Closed-walk bounds for the Γ-matrix Kitaev model on the bond-decorated trellis lattice, K = (3, 1, 3)

Spins 3/2, each with five anticommuting Hermitian matrices Γ that square to 1, sit on the infinite trellis lattice with an extra site on every bond. Its 2D cell has seven sites (A1, A2, B1, B2, C1, C2, D), and B2(1,0) is B2 shifted by (1,0) cells. Each cell's ten bonds form three symmetry classes:
class 1, K₁ = 3: A1–B2, A1–B2(1,0), A2–B1, A2–B1(−1,0) (making chains)
class 2, K₂ = 1: A1–C1, A1–C2, A2–C1, A2–C2(−1,0) (making chains)
class 3, K₃ = 3: A1–D, A2–D(0,−1) (making three-site paths)
A site uses a different Γ for each of its bonds in H = Σ K ΓᵢΓⱼ. Bound the ground-state energy per site, e, without assuming a flux sector.

Bounds are rounded outwards (lower ones down, upper ones up), and any percentage after “over” down. Gaps come from the printed bounds.

Kitaev's mapping turns H into free Majorana fermions with conserved bond signs uᵢⱼ = −uⱼᵢ = ±1. For the best signs, e = −⟨|ε|⟩/2, averaged over the eigenvalues ε of Mᵢⱼ = iKuᵢⱼ. Row sums show |ε| ≤ 11. The moments μₙ = ⟨εⁿ⟩ count closed walks, and odd loops cancel against their reverses. Let w₁, w₂, w₃, w₄, w₅ be the mean product of iu around these loops, from −1 (π flux) to 1:
w₁: A1–C1–A2–B1–A2(1,0)–C2, two hexagons a cell
w₂: A1–D–A2(0,1)–B1(0,1)–A2(1,1)–D(1,0)–A1(1,0)–B2(1,0), one octagon a cell
w₃: A1–C1–A2–B1–A2(1,0)–C1(1,0)–A1(1,0)–B2(1,0), two octagons a cell
w₄: A1–C1–A2–B1–A2(1,0)–B1(1,0)–A2(2,0)–C2(1,0)–A1(1,0)–B2(1,0), two decagons a cell
w₅: A1–C2–A2(1,0)–C1(1,0)–A1(1,0)–D(1,0)–A2(1,1)–B1(0,1)–A2(0,1)–D, two decagons a cell
With ΣK² = 29 at A1, 18 at B1, 2 at C1 and 18 at D,
  μ₂ = 116/7
  μ₄ = 4344/7
  μ₆ = 182816/7 + (216/7)w₁
  μ₈ = 1167952 + (25056/7)w₁ + (104976/7)w₂ + (2592/7)w₃
  μ₁₀ = 379268496/7 + 293040w₁ + (15221520/7)w₂ + (375840/7)w₃ + (29160/7)w₄ + (29160/7)w₅

Per cell, M maps the amplitudes of five B, C and D sites onto only two A sites, so 3/7 of the modes are zero in every sector. Leaving those out makes μ₀ = 4/7. Cauchy–Schwarz gives e ≥ −√(μ₀μ₂)/2 ≥ −1.5387. An even polynomial that touches t = |ε| from above at 4 and 7 uses more:
  116816 + 13605t² − 158t⁴ + t⁶ − 74536t = (t − 4)²(t − 7)²(149 + 22t + t²) ≥ 0.
Averaging gives 74536⟨|ε|⟩ ≤ 1541908/7 + (216/7)w₁, which is at most 1542124/7, at w₁ = 1. So e ≥ −385531/260876 > −1.4779.

For a trial sector, take u = 1 along each bond as listed, but −1 on A1(0,1)–D(0,1), repeated by (2,0) and (1,−1). Then w₁ = 1, w₂ = −1, w₃ = 1, w₄ = 1 and w₅ = −1, and this sector has μ₄ = 4344/7 and μ₆ = 183032/7. Hölder's inequality gives e ≤ −√(μ₂³/μ₄)/2 ≤ −1.3539, and polynomials under |ε| of degree 8, 12, 16 and 60 give −1.4621, −1.4722, −1.4744 and −1.4747. An uncertified band sum is −1.4747.

Any even polynomial above |ε| on [0, 11] bounds e from below once every loop is given its worst flux. A linear program picks one of each degree, and Sturm's theorem checks it. The last two columns describe the uncertified optimum, and like the gap they use the loop relations.
degree | loop types | e ≥ | with loop relations | relative gap to −1.4747 | touches at t | w₁, w₂, w₃, w₄
2 | 0 | −1.5387 | −1.5387 | 4.3% | 5.4 | –
4 | 0 | −1.5135 | −1.5135 | 2.6% | 5.1, 11.0 | –
6 | 1 | −1.4769 | −1.4769 | 0.15% | 3.7, 6.7 | 1
8 | 3 | −1.4763 | −1.4763 | 0.11% | 3.6, 6.7, 11.0 | 1, −1, 1
10 | 5 | −1.4753 | −1.4751 | 0.027% | 3.4, 5.5, 6.8 | 1, −1, 1, 1
12 | 10 | −1.4753 | −1.4750 | 0.020% | 3.4, 5.3, 6.8, 11.0 | 1, −1, 1, 1
14 | 19 | −1.4753 | −1.4748 | 0.0068% | 3.2, 4.2, 6.4, 7.0 | 1, −1, 1, 1
16 | 49 | −1.4752 | −1.4748 | 0.0068% | 3.2, 4.2, 6.4, 7.0 | 1, −1, 1, 1
18 | 109 | −1.4752 | −1.4748 | 0.0068% | 3.1, 4.1, 5.7, 6.5, 6.6, 7.0 | 1, −1, 1, 1
Two loops of type 1 merge into one of type 3, whose sign is their product. That relation requires 2w₁ − w₃ ≤ 1. Without the relations, the optimum at degree 10 has w₁ = 1 and w₃ = −1, which makes the left side 3.

The best lower bound is the table's entry for degree 14 with loop relations, from a separate polynomial that isn't printed. So −1.4748 ≤ e ≤ −1.4747. At degree 18 with the loop relations, w₁ ≤ 0.01 would force e ≥ −1.4746, so over 50% of those hexagons have zero flux; and w₂ ≥ −0.94 would force e ≥ −1.4745, so over 97% of those octagons have π flux. Only w₁, w₂ and w₃ were tested in this way.